The order of the levels of a model metal cluster of 138 electrons with a flat centre

In the continuum in three dimensions, H = −½∇² + V(r) in atomic units, with V(r) = −0.22/(1 + e^((r − 21)/0.8)). The parameters are round model values. A level's label starts with its number of radial nodes plus one. In what order do the bound levels come, as 138 spin-½ particles fill them, and how short a proof does each step have?

Bounds are rounded outwards (lower ones down, upper ones up), and each staircase's heights away from the curve that it bounds, sometimes with an extra margin. Gaps between levels come from the printed numbers.

At a fixed energy ε, the reduced radial function obeys w″ = Qw, with Q = ℓ(ℓ + 1)/r² + 2(V − ε). By Sturm's theorem its zeros count the sector's levels below ε, and raising Q can only remove zeros. So a staircase above Q can prove that one level is below ε, and a staircase below Q that the next is above. The table lists consecutive levels from a validated integration, leaving out the deepest, with the running number of states. It then gives the gap to the next level, between the middles of their intervals and relative to the lower one's binding energy, a separating ε, and the fewest steps found for the two staircases, with at most 60 each and round radii.

level | E between | states | gap | ε | steps
1g | −0.1493 and −0.1492 | 58 | 10% | −0.142 | 14 + 14
2d | −0.13411 and −0.13410 | 68 | 4.3% | – | none found
3s | −0.128403 and −0.128402 | 70 | 0.30% | – | none found
1h | −0.128017 and −0.128016 | 92 | 15% | −0.118 | 12 + 14
2f | −0.10853 and −0.10852 | 106 | 3.7% | – | none found
1i | −0.10450 and −0.10449 | 132 | 5.0% | – | none found
3p | −0.09932 and −0.09931 | 138 | 19% | −0.09 | 18 + 17
2g | −0.08086 and −0.08085 | 156 | 2.5% | – | none found
1j | −0.07880 and −0.07879 | 186 | 13% | – | none found
3d | −0.06853 and −0.06852 | 196 | – | – | –
In this model the 138 particles close the 3p shell, at least 0.0184 below 2g.

Two of these pairs of staircases are written out below. On a step of height ±k², let a be k times its length. Then y = w′/w becomes k(y + k tanh a)/(k + y tanh a) for +k², and k(y − k tan a)/(k + y tan a) for −k². w starts at zero, and the last step adds a zero if it's entered with y < −k. A wall is an infinitely high step, which starts w at zero or ends the count. Each row gives the radius where a step ends, its height (proved in interval arithmetic), a, the new y and the zeros so far. The proof itself uses unrounded a and y.

For 1h < −0.118, Q = 30/r² + 0.236 − 0.44/(1 + e^(1.25(r − 21))), and a staircase above Q must give at least one zero:
r | height | a | y | zeros
7.9 | wall | – | ∞ | 0
10.5 | 0.277 | 1.368 | 0.5992 | 0
12 | 0.069 | 0.3940 | 0.3761 | 0
13.5 | 0.005 | 0.1061 | 0.2456 | 0
14.5 | −0.039 | 0.1975 | 0.1650 | 0
15.5 | −0.061 | 0.2470 | 0.08791 | 0
16.5 | −0.078 | 0.2793 | 0.007173 | 0
18.5 | −0.092 | 0.6066 | −0.2000 | 0
19.5 | −0.066 | 0.2569 | −0.3363 | 0
20.5 | 0.021 | 0.1449 | −0.4736 | 0
21.5 | 0.148 | 0.3847 | −0.6063 | 0
∞ | 0.282 | – | k ≈ 0.5310 | 1

For 2f > −0.118, Q = 12/r² + 0.236 − 0.44/(1 + e^(1.25(r − 21))), and a staircase below Q must give at most one zero:
r | height | a | y | zeros
5.3 | 0.223 | 2.503 | 0.4786 | 0
6.7 | 0.063 | 0.3514 | 0.3427 | 0
7.9 | −0.012 | 0.1315 | 0.2322 | 0
9 | −0.056 | 0.2603 | 0.1341 | 0
9.9 | −0.082 | 0.2577 | 0.05219 | 0
11 | −0.105 | 0.3564 | −0.06459 | 0
13 | −0.133 | 0.7294 | −0.4640 | 0
19 | −0.16 | 2.400 | −0.04732 | 1
20 | −0.138 | 0.3715 | −0.2021 | 1
20.5 | −0.077 | 0.1387 | −0.2681 | 1
21 | −0.023 | 0.07583 | −0.3230 | 1
21.5 | 0.043 | 0.1037 | −0.3594 | 1
22.5 | 0.108 | 0.3286 | −0.3906 | 1
∞ | 0.201 | – | k ≈ 0.4483 | 1

For 3p < −0.09, Q = 2/r² + 0.18 − 0.44/(1 + e^(1.25(r − 21))), and a staircase above Q must give at least three zeros:
r | height | a | y | zeros
0.9 | wall | – | ∞ | 0
1.65 | 2.21 | 1.115 | 1.845 | 0
2.3 | 0.475 | 0.4480 | 1.005 | 0
2.9 | 0.119 | 0.2070 | 0.6742 | 0
3.5 | −0.022 | 0.08899 | 0.4703 | 0
4.1 | −0.096 | 0.1859 | 0.3205 | 0
4.8 | −0.141 | 0.2628 | 0.1785 | 0
5.6 | −0.173 | 0.3327 | 0.03024 | 0
6.6 | −0.196 | 0.4427 | −0.1740 | 0
11 | −0.214 | 2.035 | 0.4278 | 1
18 | −0.243 | 3.451 | 0.2117 | 2
19 | −0.221 | 0.4701 | −0.02206 | 2
19.5 | −0.196 | 0.2214 | −0.1231 | 2
20 | −0.156 | 0.1975 | −0.2155 | 2
20.5 | −0.101 | 0.1589 | −0.2990 | 2
21 | −0.035 | 0.09354 | −0.3723 | 2
22 | 0.087 | 0.2950 | −0.4510 | 2
∞ | 0.183 | – | k ≈ 0.4278 | 3

For 2g > −0.09, Q = 20/r² + 0.18 − 0.44/(1 + e^(1.25(r − 21))), and a staircase below Q must give at most one zero:
r | height | a | y | zeros
6.2 | 0.26 | 3.161 | 0.5117 | 0
7.4 | 0.105 | 0.3888 | 0.3986 | 0
8.3 | 0.03 | 0.1559 | 0.3137 | 0
9.1 | −0.019 | 0.1103 | 0.2384 | 0
9.8 | −0.052 | 0.1596 | 0.1726 | 0
10.5 | −0.079 | 0.1967 | 0.1039 | 0
11.5 | −0.109 | 0.3302 | −0.008353 | 0
12.5 | −0.133 | 0.3647 | −0.1489 | 0
14 | −0.158 | 0.5962 | −0.5613 | 0
19.5 | −0.19 | 2.397 | −0.07317 | 1
20 | −0.149 | 0.1930 | −0.1543 | 1
20.5 | −0.113 | 0.1681 | −0.2292 | 1
21 | −0.06 | 0.1225 | −0.2931 | 1
21.5 | 0.005 | 0.03536 | −0.3405 | 1
22 | 0.069 | 0.1313 | −0.3686 | 1
23 | 0.123 | 0.3507 | −0.3878 | 1
∞ | 0.179 | – | k ≈ 0.4231 | 1